Boundary terms in a cluster bound for the spinless t–V model on the trellis lattice at n = 2/3

Spinless fermions move on an infinite two-dimensional lattice with sites A and B in each cell. Each cell's bonds, with the far end's cell offset in brackets, are of three types:
  α (legs): A–A(1,0), B–B(1,0), with t = 1, V = 1
  β (rungs): A–B, with t = 1, V = 1
  γ (between ladders): B–A(0,1), B–A(1,1), with t = 0.5, V = 0.5
Each site has five bonds.

  H = Σ_bonds [−t T_ij + V n_i n_j],

with T_ij = c†_i c_j + h.c. and n_i = c†_i c_i. There are n = 2/3 fermions per site, or 4/3 per cell, and e is the ground-state energy per site.

Take the cluster B00 A01 B10 A11 B11 A21, with sites numbered 1 to 6 in that order. Sites are named by position, so B10 is site B of cell (1,0). Which equalities between the means of equivalent operators raise its lower bound on e most, starting from equal weights?

Bounds are rounded outwards (lower ones down, upper ones up). Gaps and percentages come from the printed numbers.

Averaging a ground state over the lattice's symmetries keeps its energy and gives equivalent terms equal means. All sites are equivalent. So if a cluster operator h has the same total coefficient, for each type of term, as one cell of H − μ Σ n_i, then 2e − (4/3)μ = ⟨h⟩, which is at least the lowest level λ of h over all sectors of particle number. Each bound has its own best μ, and a cluster's means refer to a mixture of the lowest states of h with the right density. The cluster has the bonds α 13 24 46, β 45, γ 12 14 34 36. Equal weights give
  h = −(2/3)(T_13 + T_24 + T_46) − T_45 − 0.25(T_12 + T_14 + T_34 + T_36) + (2/3)(n_1 n_3 + n_2 n_4 + n_4 n_6) + n_4 n_5 + 0.25(n_1 n_2 + n_1 n_4 + n_3 n_4 + n_3 n_6) − μ[(1/3)(n_1 + n_2 + n_3 + n_4 + n_5 + n_6)],
and e ≥ −0.6260 at μ ≈ 1.18. The largest sector has 20 states. Some of the means that should agree are (uncertified)
  T_13 0.959, T_24 0.388;
  n_1 n_3 0.037, n_2 n_4 0.185;
  T_12 0.169, T_14 0.078;
  n_1 n_2 0.473, n_1 n_4 0.123;
  n_1 0.517, n_2 0.932, n_4 0.240, n_5 0.863.

Upper bounds come from trial states. Uncorrelated sites, filled at random, have energy 8/9. A Hartree–Fock state with about equal densities on all sites gives e ≤ 0.1507. Separate strips holding 4/5 of the bonds, in matrix-product states of bond dimension 120, give e ≤ 0.1507. A gap is the distance from a lower bound to 0.1507, relative to the energy 8/9 − 0.1507 ≈ 0.7382 gained over the uncorrelated sites.

If operators F and G are equivalent in the lattice, a multiple of F − G may be added to h, and the best one forces ⟨F⟩ = ⟨G⟩. Below, operators are averaged over the permutations generated by (1 3)(2 6). For the five types of operator whose means disagree most, among simple ones on up to three orbitals, imposing just the most violated relation gives
  n_2 T_13 − n_1 T_46, with mean 0.706: e ≥ −0.4151;
  n_2 − n_4, with mean 0.692: e ≥ −0.2758;
  T_13 − T_24, with mean 0.571: e ≥ −0.4672;
  n_1 n_2 − n_1 n_4, with mean 0.350: e ≥ −0.3850;
  n_2 n_4 − n_1 n_3, with mean 0.148: e ≥ −0.5986.
Each step below makes such trials and keeps the best, reoptimizing all coefficients. An arrow is a translation, and ~ another symmetry.
step | F | G | their sites | ⟨F⟩, ⟨G⟩ before | both after | lower bound | its rise as a share of the starting gap
1 | n_2 | n_4 | A01 → A11 | 0.932, 0.240 | 0.618 | −0.2758 | 45%
2 | n_1 T_36 | n_2 T_34 | B00 B10 A21 ~ A01 B10 A11 | 0.469, 0.129 | 0.152 | −0.1916 | 11%
3 | n_5 | n_1 | B11 → B00 | 0.858, 0.597 | 0.729 | −0.1586 | 4.2%
4 | n_1 n_3 n_4 | n_1 n_2 n_4 | B00 B10 A11 ~ B00 A01 A11 | 0.295, 0.183 | 0.228 | −0.1489 | 1.2%
5 | T_13 | T_24 | B00 B10 ~ A01 A11 | 0.614, 0.468 | 0.501 | −0.1420 | 0.9%
6 | n_1 | n_2 | B00 ~ A01 | 0.713, 0.620 | 0.667 | −0.1161 | 3.3%
7 | T_12 | T_14 | B00 A01 ~ B00 A11 | 0.205, 0.141 | 0.168 | −0.1102 | 0.8%
8 | n_2 n_4 | n_1 n_3 | A01 A11 ~ B00 B10 | 0.375, 0.352 | 0.368 | −0.1055 | 0.6%
9 | n_1 T_23 | n_4 T_16 | B00 A01 B10 ~ A11 B00 A21 | −0.305, −0.320 | −0.336 | −0.1050 | 0.1%
10 | n_2 T_13 | n_1 T_46 | A01 B00 B10 ~ B00 A11 A21 | 0.399, 0.378 | 0.377 | −0.1047 | 0.04%
11 | n_4 T_12 | n_1 T_34 | A11 B00 A01 ~ B00 B10 A11 | 0.090, 0.087 | 0.090 | −0.1046 | 0.01%

Steps 2, 4, 9, 10 and 11 bring in operators that h did not contain. Rounded to three decimals, the final certificate, at μ = 3.678, adds to h
  3.024(n_2 − n_4) − 0.051(n_1 T_36 − n_2 T_34) + 0.528(n_5 − n_1) + 0.317(n_1 n_3 n_4 − n_1 n_2 n_4) + 0.612(T_13 − T_24) + 2.44(n_1 − n_2) + 0.395(T_12 − T_14) + 0.857(n_2 n_4 − n_1 n_3) + 0.104(n_1 T_23 − n_4 T_16) + 0.051(n_2 T_13 − n_1 T_46) + 0.142(n_4 T_12 − n_1 T_34).
With 0, 1, 2, … fermions the lowest levels are about 0.00, −5.03, −5.113, −5.113, −5.113, −5.113, −3.36. The proved minimum gives e ≥ [−5.1134 + 3.678 × 4/3]/2 = −0.1047. A separate certificate, not shown, has less rounded coefficients, and its own minimum over all particle numbers gives −0.1046.

Optimizing the weights of H's terms imposes 7 relations and gives −0.1056. Whole families add to that:
family | more relations | lower bound | share of that gap closed
+ n_k T_ij | 6 | −0.1045 | 0.4%
+ n_k n_i n_j | 2 | −0.1052 | 0.2%
+ the families on up to three orbitals together | 8 | −0.1045 | 0.4%
The single families' largest mismatches at the optimized weights are n_2 T_13 0.395 against n_1 T_46 0.377; n_1 n_2 n_3 0.205 against n_1 n_4 n_6 0.201.
The last row took 0.1 s from a warm start, and the eleven chosen relations reach 99.98% of its gain over their starting point.

The gap 0.2552 of the best bound splits among the terms of H by the difference of their uncertified means:
term | coefficient per site | mean in the bound | in the best trial state | part of the gap
T_ij on α bonds | −1 | 0.5039 | 0.4302 | 0.0737
n_i n_j on α bonds | 1 | 0.3688 | 0.3982 | 0.0294
T_ij on β bonds | −0.5 | 0.5388 | 0.3932 | 0.0728
n_i n_j on β bonds | 0.5 | 0.3587 | 0.4058 | 0.0236
T_ij on γ bonds | −0.5 | 0.1919 | 0.0897 | 0.0511
n_i n_j on γ bonds | 0.5 | 0.4333 | 0.4424 | 0.0046

Result: −0.1045 ≤ e ≤ 0.1507, a gap of 35%. The lower bound comes from adding the family n_k T_ij, by a separate certificate that is not shown.